A stack of four layers of electrons

Fermions with the Coulomb interaction fill parallel planes, each with density 1/(πr_s²) and a neutralizing background in that plane, with no tunnelling. In Hartree units, we bound the ground-state energy per particle, ε, for d = 0.5, 1 and 2.

Layer | Height z | Charge | r_s | Flavours | Principal masses
1 | 0 | −1 | 0.6 | 4 | 1, 9
2 | d | −1 | 0.6 | 2 | 2, 4
3 | 2d | −1 | 0.8 | 2 | 1, 5
4 | 4d | −1 | 0.8 | 2 | 2, 8

Bounds on ε are rounded outwards (lower ones down, upper ones up). Gaps and the trial's gain come from the printed numbers.

A layer with ν flavours has kinetic energy at least t = 1/(ν m r_s²), and its Fermi sea has the exchange energy −8/(3π√ν r_s), with m the masses' geometric mean and exchange reduced by the ellipse. From above, each layer is independently a sea, a polarized sea or a crystal (a polarized determinant of Gaussians on a triangular lattice). Let x be its share of the particles.

Layer | Share x | t | Exchange | Best state | Kinetic | Potential
1 | 16/50 | 0.23148 | −0.657 | sea | 0.2315 | −0.6574
2 | 16/50 | 0.49105 | −0.993 | sea | 0.4910 | −0.9929
3 | 9/50 | 0.34939 | −0.721 | sea | 0.3494 | −0.7210
4 | 9/50 | 0.19531 | −0.728 | polarized | 0.3906 | −1.0300
So Σxt = 0.3293 and ε ≤ −0.478.

From below (Onsager, Lieb–Narnhofer), smear each charge of layer i, and its background, over a ball of radius Rᵢ, and let zᵢⱼ be the layers' distances. By Newton's theorem that can only lower repulsion. The smeared energy is positive, once the self-energies 3x/(5R) are added. A sheet's potential is −2πn|z|, so unsmearing the backgrounds costs xᵢ⟨|zᵢⱼ + h − h′| − zᵢⱼ⟩/r_s,j² for each ordered pair of layers, h and h′ being heights in their balls. Within a layer that's 18xR/(35r_s²). For hollow shells 3/5 and 18/35 become 1/2 and 2/3.

d = 0.5 | 1 | 2 | 3 | 4
R | 0.56 | 0.52 | 0.64 | 0.83
R/r_s | 0.93 | 0.87 | 0.80 | 1.0
self-energy | 0.3429 | 0.3692 | 0.1688 | 0.1301
own background | 0.2560 | 0.2377 | 0.0926 | 0.1201
The overlap 1–2 (0.56 + 0.52 > 0.5) costs 0.0345, 2–3 (0.52 + 0.64 > 0.5) costs 0.0275 and 3–4 (0.64 + 0.83 > 1) costs 0.0014. The remaining overlap 1–3 costs less than 0.0001. So ε ≥ 0.3293 − 1.0110 − 0.7064 − 0.0635, which certifies −1.452.

d = 1 | 1 | 2 | 3 | 4
R | 0.64 | 0.63 | 0.82 | 0.86
R/r_s | 1.1 | 1.1 | 1.0 | 1.1
self-energy | 0.3000 | 0.3048 | 0.1317 | 0.1256
own background | 0.2926 | 0.2880 | 0.1186 | 0.1244
The overlap 2–3 (0.63 + 0.82 > 1) costs 0.0021 and 1–2 (0.64 + 0.63 > 1) costs 0.0005. So ε ≥ 0.3293 − 0.8621 − 0.8236 − 0.0026, which certifies −1.359.

d = 2 | 1 | 2 | 3 | 4
R | 0.65 | 0.65 | 0.86 | 0.86
R/r_s | 1.1 | 1.1 | 1.1 | 1.1
self-energy | 0.2954 | 0.2954 | 0.1256 | 0.1256
own background | 0.2971 | 0.2971 | 0.1244 | 0.1244
No two layers' balls overlap. So ε ≥ 0.3293 − 0.8420 − 0.8430, which certifies −1.356.

ε ≥ | d = 0.5 | d = 1 | d = 2
equal shells | −1.557 (R = 0.46) | −1.439 (R = 0.56) | −1.438 (R = 0.57)
unequal shells | −1.526 | −1.424 | −1.423
unequal balls | −1.452 | −1.359 | −1.356
best gap/0.807, the trial's gain over Σxt | 121% | 109% | 109%